Stretching zero-point energy of ClNC

Consider the 2 bonds of ClNC, leaving out all other motion: 1 is N–Cl (1.623 Å, a = 1.98 Å⁻¹); 2 is C–N (1.173 Å, a = 2.2 Å⁻¹). With Δrᵢ a bond's extension and aᵢ its Morse parameter, let xᵢ = aᵢΔrᵢ ∈ ℝ, pᵢ = −i∂/∂xᵢ and yᵢ = 1 − exp(−xᵢ). Wilson's kinetic matrix and B3LYP/def2-TZVPP force constants, rounded and without couplings under 0.4%, give symmetric matrices g and f. In cm⁻¹, H = p·gp + y·fy, with

p·gp = 6.61p₁² + 12.63p₂² − 10.49p₁p₂,
y·fy = 30770y₁² + 86450y₂².

Bound its lowest eigenvalue E. All claims are about this model, not about experiment.

Bounds, including any figure marked "at least" or "at most", are rounded outwards (lower ones down, upper ones up); within lower bounds, ε and d·η/2 are rounded up, and the bonds' energies down, while the full N is shrunk slightly. The percentages below come from the printed numbers.

Uncoupled, each bond would be a Morse oscillator with energy √(gᵢᵢfᵢᵢ) − gᵢᵢ/4, in all 449.335 + 1041.765 = 1491.100. Since |2gᵢⱼpᵢpⱼ| ≤ ε(gᵢᵢpᵢ² + gⱼⱼpⱼ²) for ε = |gᵢⱼ|/√(gᵢᵢgⱼⱼ), and likewise for f, paying for the cross terms leaves the shares (0.425, 0.425) of the gᵢᵢ and (1, 1) of the fᵢᵢ. So E ≥ 293.3 + 679.86 = 973.16, and with one quantum in bond 1 the next level is at least 1555.56.

Completing a square with any vector field F(x) gives p·gp ≥ div F − F·g⁻¹F. Take F = N(y − η) for a matrix N with diagonal d, so that div F = Σdᵢ(1 − yᵢ), and put η = f⁻¹d/2. What remains is a quadratic form, and

E ≥ tr N − d·η/2 whenever f − Nᵀg⁻¹N ⪰ 0.

For N = diag(233.9, 774.3) that matrix has the pivots 18400, 19.7, and E ≥ 1008.2 − 2.18. The choice N = √(gf) makes the matrix vanish. Its trace is half the sum of the harmonic frequencies 714.2, 2161.2, which before their rounding is at least 1437.70. It has d = (409.86, 1027.84) and η = (0.00666, 0.00594), whose unrounded values give d·η/2 ≤ 4.42. A rounded version that passes the test exactly is N = [409.85, −315.38; −112.25, 1027.83], which gives 1433.26.

From above, take the product of exp(−bᵢ(1 − mᵢ)xᵢ + bᵢyᵢ), with b = (68.23, 82.73) and means ⟨y⟩ = m = (0.00733, 0.00604). Its energy is 743.13 (kinetic) + 743.16 (variances) + 4.81 (m·fm). Ritz's method multiplies it by polynomials in y. Each distance below is to the best opposite bound, 1433.321 or 1433.410, relative to the anharmonic correction 4.42.

method | bound | distance | time
N diagonal | ≥ 1006.02 | 9670% | 20 ms
N full (4 entries) | ≥ 1433.28 | 2.9% | 2 ms
degree 0 (1 function) | ≤ 1491.2 | 1310% | 10 ms
degree 2 (6 functions) | ≤ 1436.6 | 74% | 10 ms
degree 4 (15 functions) | ≤ 1433.63 | 7.0% | 10 ms
degree 6 (28 functions) | ≤ 1433.43 | 2.5% | 10 ms
degree 8 (45 functions) | ≤ 1433.410 | 2.0% | 10 ms

Temple's inequality, with the variance 10.70 at degree 8 and the next level's bound 1555.56, gives E ≥ 1433.321. That beats the full N. So 1433.321 ≤ E ≤ 1433.410 for ClNC, and the uncoupled value is too high by at least 57.

Relative to the diagonal, bonds 1 and 2 are coupled by −0.574 in g and 0 in f, and their y's have correlation −0.289 in the Ritz state. Ignoring it costs at most 430 from below (N diagonal) and at most 58 from above (a product).

Gaps and ratios use the printed bounds unless stated. Intermediate decimals and uncertified values are each rounded from full precision. The final lower bound is from Temple's inequality. The rounded N that is printed proves less.